Ground-state bootstrap of two planar rotors with dipole-like coupling

The angles φⱼ have period 2π, and nⱼ = −i ∂/∂φⱼ has no cut-off. H = n₁² + n₂² + V, with
  V = −2 cos φ₁ − 2 cos φ₂ − 4.5 cos(φ₁ + φ₂) − 1.5 cos(φ₁ − φ₂) + 2 cos 3φ₁ + 2 cos 3φ₂.
Bound the ground energy E₀ on both sides.

Bounds, including derived ones, are rounded outwards (lower ones down, upper ones up). Gaps and growth factors come from the printed numbers.

The ground state is invariant under (φ₁, φ₂) → (−φ₁, −φ₂) and (φ₁, φ₂) → (φ₂, φ₁). For an angle θ, write i[H, θ] = 2κm with [θ, m] = i, and V′ = i[m, V]. The stationarity of m sin tθ is the recursion 2κt⟨m cos tθ m⟩ = ⟨V′ sin tθ⟩ − ½κt³⟨cos tθ⟩. For instance, at t = 1:
  θ = 3φ₁: κ = 9, m = (1/3)n₁, V′ = (4 sin φ₁ + 9 sin(φ₁ + φ₂) + 3 sin(φ₁ − φ₂) − 12 sin 3φ₁)/6
    ⟨m cos θ m⟩ = (−12 + 4⟨cos 2φ₁⟩ − 54⟨cos 3φ₁⟩ + 3⟨cos(2φ₁ + φ₂)⟩ + 9⟨cos(2φ₁ − φ₂)⟩ − 4⟨cos 4φ₁⟩ − 9⟨cos(4φ₁ + φ₂)⟩ − 3⟨cos(4φ₁ − φ₂)⟩ + 12⟨cos 6φ₁⟩)/216
  θ = φ₁ + φ₂: κ = 2, m = 0.5n₁ + 0.5n₂, V′ = sin φ₁ + sin φ₂ + 4.5 sin(φ₁ + φ₂) − 3 sin 3φ₁ − 3 sin 3φ₂
    ⟨m cos θ m⟩ = (9 + 2⟨cos φ₁⟩ + 2⟨cos φ₂⟩ − 4⟨cos(φ₁ + φ₂)⟩ − 2⟨cos(2φ₁ + φ₂)⟩ − 6⟨cos(2φ₁ − φ₂)⟩ − 2⟨cos(φ₁ + 2φ₂)⟩ − 6⟨cos(φ₁ − 2φ₂)⟩ − 9⟨cos(2φ₁ + 2φ₂)⟩ + 6⟨cos(4φ₁ + φ₂)⟩ + 6⟨cos(φ₁ + 4φ₂)⟩)/16

For a real periodic F, H is the local energy ε = (H exp F)/exp F plus a positive form in the operators ∂ⱼ − ∂ⱼF. Take
  F = 1.01 cos φ₁ + 1.01 cos φ₂ + 0.54 cos(φ₁ + φ₂) − 0.19 cos(φ₁ − φ₂) − 0.15 cos 3φ₁ − 0.15 cos 3φ₂
  ∂₁F = −1.01 sin φ₁ − 0.54 sin(φ₁ + φ₂) + 0.19 sin(φ₁ − φ₂) + 0.45 sin 3φ₁
  ∂₂F = −1.01 sin φ₂ − 0.54 sin(φ₁ + φ₂) − 0.19 sin(φ₁ − φ₂) + 0.45 sin 3φ₂
  ε = −1.5503 − 1.3435 cos φ₁ − 1.3435 cos φ₂ + 0.96455 cos 2φ₁ − 3.42 cos(φ₁ + φ₂) − 1.88 cos(φ₁ − φ₂) + 0.96455 cos 2φ₂ + 0.65 cos 3φ₁ + 0.4599 cos(2φ₁ + φ₂) + 0.0511 cos(2φ₁ − φ₂) + 0.4599 cos(φ₁ + 2φ₂) + 0.0511 cos(φ₁ − 2φ₂) + 0.65 cos 3φ₂ − 0.4545 cos 4φ₁ + 0.2916 cos(2φ₁ + 2φ₂) + 0.0361 cos(2φ₁ − 2φ₂) − 0.4545 cos 4φ₂ − 0.243 cos(4φ₁ + φ₂) + 0.0855 cos(4φ₁ − φ₂) − 0.243 cos(φ₁ + 4φ₂) + 0.0855 cos(φ₁ − 4φ₂) + 0.10125 cos 6φ₁ + 0.10125 cos 6φ₂
A sum of squares proves ε ≥ −6.14, so E₀ ≥ −6.14.

At level L, an operator O combines products of up to L of V's exponentials, and of up to L − 1 with one nⱼ. Every state has ⟨O†O⟩ ≥ 0, and the ground state is stationary and has ⟨O†[H, O]⟩ ≥ 0 too. The least and greatest ⟨H⟩ that they allow bound E₀, by exactly checked semidefinite duals. The gap is from the lower bound to the best trial energy, relative to the zero-point energy, E₀ − min V ≈ 4.48.

L | operators | lower, from ⟨O†O⟩ alone | lower | upper | gap | seconds
1 | 15 | −6.27 | −6.07 | none | 0.062 | 0.1
2 | 83 | −5.79300 | −5.79224 | −0.66 | 4.7×10⁻⁵ | 3

Trial states give E₀ ≤ −5.53 (a product state) and E₀ ≤ −5.79203 (all |nⱼ| ≤ 15). With constraints left out at level 2:

restriction | lower | distance from the best trial energy grows by
only multiples of one term's angle | −5.7967 | ×22
⟨O†[H, O]⟩ ≥ 0 only at level 1, stationarity kept | −5.79277 | ×3.5
no new operator uses 3φ₁ or 3φ₂ | −5.8005 | ×40
no new operator uses φ₁ + φ₂ | −5.79246 | ×2.0
no new operator uses φ₁ or φ₂ | −5.7938 | ×8.4

The constraints bound other means too. The last two columns are uncertified.

mean of | certified at level 2, with ⟨H⟩ ≤ the trial energy | an optimum of ⟨O†O⟩ ≥ 0 at level 1 | product state
cos(φ₁ − φ₂) | [0.4151, 0.4178] | 0.31 | 0.63
cos(φ₁ + φ₂) | [0.75263, 0.75338] | 0.76 | 0.63
cos 3φ₁ | [−0.0352, −0.0330] | −0.20 | 0.046
cos φ₁ | [0.75786, 0.75863] | 0.71 | 0.80
n₁² | [0.6941, 0.6965] | 0.64 | 0.63
n₁n₂ | [0.2630, 0.2641] | 0.21 | 0 within 10⁻⁴

O = −sin φ₁ + sin φ₂ − 0.1 sin(φ₁ − φ₂) has zero mean, ⟨O[H, O]⟩ ≤ 1.455 and ⟨O²⟩ ≥ 1.198, so E₁ − E₀ ≤ 1.215 (diagonalization gives 1.183). Second-order perturbation theory gives −10.07, which is provably too low. The harmonic approximation min V + ½Σω, with min V ≈ −10.275 and ω ≈ 5.72, 7.19, gives −3.82, which is provably too high.